Weighted clusters for the transverse-field Ising antiferromagnet on a planar tiling (3².4²; 3.4⁴; 4⁴), J = (1, 0.8, 0.2, 0.6), h = 1

Spins 1/2 with Pauli matrices X, Y, Z sit on an infinite planar tiling with the polygons (3².4²; 3.4⁴; 4⁴) around its vertices. Its 2D cell has ten sites (A1 to A4, B1 to B4, C1, C2), and C1(0,1) is C1 shifted by (0,1) cells. Each cell's 22 bonds form four symmetry classes:
class 1, J₁ = 1: B1–B2, B3–B4 (making dimers)
class 2, J₂ = 0.8: A1–C1, A1–C2, A2–C1(0,1), A2–C2, A3–C1, A3–C2(−1,0), A4–C1(1,1), A4–C2 (making a connected net)
class 3, J₃ = 0.2: A1–B1, A2–B3, A3–B4(−1,−1), A4–B2(1,0) (making dimers)
class 4, J₄ = 0.6: A1–B3(0,−1), A1–B4(0,−1), A2–B1, A2–B2, A3–B1, A3–B2, A4–B3, A4–B4 (making squares)
H = Σ J ZᵢZⱼ − h Σ Xᵢ counts each bond once, with h = 1. Bound the ground-state energy per site, e.

Bounds are rounded outwards (lower ones down, upper ones up). Gaps and percentages come from the printed numbers.

Let z₁, z₂, z₃, z₄ be the means of ⟨ZZ⟩ over each class and x(A), x(B), x(C) those of ⟨X⟩ over each letter's sites. Then e = 0.2 z₁ + 0.64 z₂ + 0.08 z₃ + 0.48 z₄ − 0.4 x(A) − 0.4 x(B) − 0.2 x(C). A site's X term anticommutes with its half of its bonds, of norm 1.5 at an A site, 1.2 at a B site and 1.6 at a C site. Their squares add, so e ≥ −(2/5)√(1² + 1.5²) − (2/5)√(1² + 1.2²) − (1/5)√(1² + 1.6²) ≥ −1.7233.

Any state bounds e from above. These repeat a unit along the given cell vectors, perhaps with commuting or disjoint gates on top, so that interval arithmetic can evaluate them on the infinite lattice.
optimized unit | repeated by | e ≤
ten unentangled spins | (1,0) (0,1) | −1.3359
ten spins with 22 commuting gates exp(−iθSᶻSᶻ), one a bond, in local axes | (1,0) (0,1) | −1.3571
one 16-site and one 4-site cluster | (1,0) (0,2) | −1.3565
one 16-site and one 4-site cluster joined by three 4-site gates | (1,1) (1,−1) | −1.3572

For Anderson's cluster bound, spread one cell's total couplings, 2 for z₁, 6.4 for z₂, 0.8 for z₃, 4.8 for z₄, −4 for x(A), −4 for x(B) and −2 for x(C), over the matching terms in a cluster, to make an operator W. Averaged over its symmetry copies, ⟨W⟩ = 10e in the ground state, so e ≥ λ/10 for its lowest eigenvalue λ. The weights can be tuned, and other terms added with weights that cancel over equivalent places, since neither changes that average. These are five of 38 clusters tried with tuned weights, each the best trade-off of bound and simplicity in its size range, except IV, picked as a weaker contrast:
I, A1 with four of its five neighbours and two further sites: A1, B3(0,−1), B4(0,−1), C1, C2, A2(0,−1), A3(1,0)
II, B1 with its four neighbours and four further sites: B1, B2, A1, A2, A3, C1, C2, C1(0,1), C2(−1,0)
III, a class-1 bond with its four neighbours and four further sites: B1, B2, A2, A3, A1, A4(−1,0), C1, C2, C1(0,1), C2(−1,0)
IV, a class-3 bond with six of its seven neighbours and three further sites: A1, B1, B3(0,−1), B4(0,−1), A4(0,−1), C1, C2, A2, A3, B3, B4(−1,−1)
V, C1 with its four neighbours and eight further sites: C1, A1, A3, A2(0,−1), A4(−1,−1), B1, B2(0,−1), B3(0,−1), B4(−1,−1), B2, B1(0,−1), B4(0,−1), B3(−1,−1)

The table has certified lower bounds on e, with the number of free weights in brackets. The gap is from a row's best bound to the best trial state's energy, relative to that energy's magnitude, 1.3572.
cluster | sites | bonds by class | equal weights | tuned weights | added pair terms | added three-site terms | gap | seconds
I | 7 | 1+4+2+2 | −1.3936 | −1.3685 (2) | −1.3684 (4) | none free | 0.83% | 0.2
II | 9 | 1+6+1+4 | −1.3734 | −1.3626 (6) | −1.3614 (27) | −1.3612 (130) | 0.29% | 4
III | 10 | 1+8+2+4 | −1.3648 | −1.3616 (2) | −1.3610 (7) | −1.3610 (12) | 0.28% | 0.7
IV | 11 | 1+4+3+6 | −1.4748 | −1.3664 (8) | −1.3619 (34) | not run | 0.35% | 3
V | 13 | 4+4+4+8 | −1.3692 | −1.3635 (2) | −1.3634 (10) | not run | 0.46% | 18
On III, tuned weights close 42% of the gap from −1.3648, added pair terms 7.9% and added three-site terms none.

Number the sites of II from 1 to 9. Each row's terms share its weight evenly.
for | terms | equal weight | mean in a ground state of that W | tuned weight
z₁ | 1–2 | 2 | 0.035 | 2
z₂ | 3–6, 3–7 | 32/15 | −0.830 | 2.1
z₂ | 4–7, 5–6 | 32/15 | −0.840 | 2.6
z₂ | 4–8, 5–9 | 32/15 | −0.779 | 1.7
z₃ | 1–3 | 0.8 | −0.577 | 0.8
z₄ | 1–4, 1–5 | 2.4 | −0.573 | 2.9
z₄ | 2–4, 2–5 | 2.4 | −0.301 | 1.9
x(A) | 3 | −4/3 | 0.493 | −1.1
x(A) | 4, 5 | −8/3 | 0.457 | −2.9
x(B) | 1 | −2 | 0.732 | −3.4
x(B) | 2 | −2 | 0.917 | −0.6
x(C) | 6, 7 | −1 | 0.319 | −1.5
x(C) | 8, 9 | −1 | 0.527 | −0.5
Equal weights let z₄ be −0.573 on 1–4 but −0.301 on the equivalent 2–4. Tuning gives these two terms the weights 1.5 and 0.95, and both means become −0.451 in a mixture of the tuned W's lowest states. With these rounded weights, interval Cholesky factorization proves W ≥ −13.6260, so e ≥ −1.3626.

That optimum still tells apart operators that the lattice makes equivalent. Added terms equalize the set below, the best of up to four tried, using two of the 21 further free weights.
added terms | mean beforehand | weight
Z₆Z₇ | 0.836 | −0.67
Z₆Z₉, Z₇Z₈ | 0.847 | 0.32
Z₈Z₉ | 0.847 | 0.35
The 13 earlier weights are now 2, 2, 3.03, 1.37, 0.8, 2.89, 1.91, −1.06, −2.94, −3.33, −0.67, −2, 0. With this rounding, W ≥ −13.6211, so e ≥ −1.3622, a gain of 0.0004. The table's −1.3614 comes from a separate certificate, with all 27 free weights tuned to seven decimals.

The best lower bound is the table's entry for III with added pair terms, whose certificate isn't printed. So −1.3610 ≤ e ≤ −1.3572, which is 0.0213 to 0.0251 below the unentangled state's −1.3359. Diagonalizing 10 sites with periods (1,0) (0,1) gives an uncertified −1.3603.
uncertified mean | optimum of cluster III | best trial state | difference × coefficient in e
z₁ | 0.0718 | 0.0925 | 0.0041
z₂ | −0.8270 | −0.8449 | −0.0115
z₃ | −0.4653 | −0.4485 | 0.0013
z₄ | −0.4508 | −0.4659 | −0.0072
x(A) | 0.4600 | 0.4360 | 0.0096
x(B) | 0.8326 | 0.8320 | 0.0002
x(C) | 0.3772 | 0.3413 | 0.0072
The last column adds up to 0.0037, which differs from cluster III's gap of 0.0038 owing to rounding.

Retuning cluster III, without added terms, at other values of h gives these bounds, beside some of its uncertified means:
h | e ≥ | x(A) | x(B) | x(C)
0.25 | −1.0339 | 0.09 | 0.49 | 0.08
0.5 | −1.1152 | 0.20 | 0.69 | 0.16
0.75 | −1.2259 | 0.33 | 0.78 | 0.26
1.25 | −1.5241 | 0.62 | 0.88 | 0.55
1.5 | −1.7149 | 0.75 | 0.91 | 0.73
2 | −2.1517 | 0.89 | 0.95 | 0.89
Used as a trial state at another h, the original ground state has energy e + (−0.4 x(A) − 0.4 x(B) − 0.2 x(C))(h − 1), which can't be below that row's bound. Since e ≤ −1.3572, h = 1.25 gives 0.4 x(A) + 0.4 x(B) + 0.2 x(C) ≤ (−1.5241 + 1.3572)/(−0.25) ≤ 0.668 and h = 0.75 gives 0.4 x(A) + 0.4 x(B) + 0.2 x(C) ≥ (−1.2259 + 1.3572)/0.25 ≥ 0.525.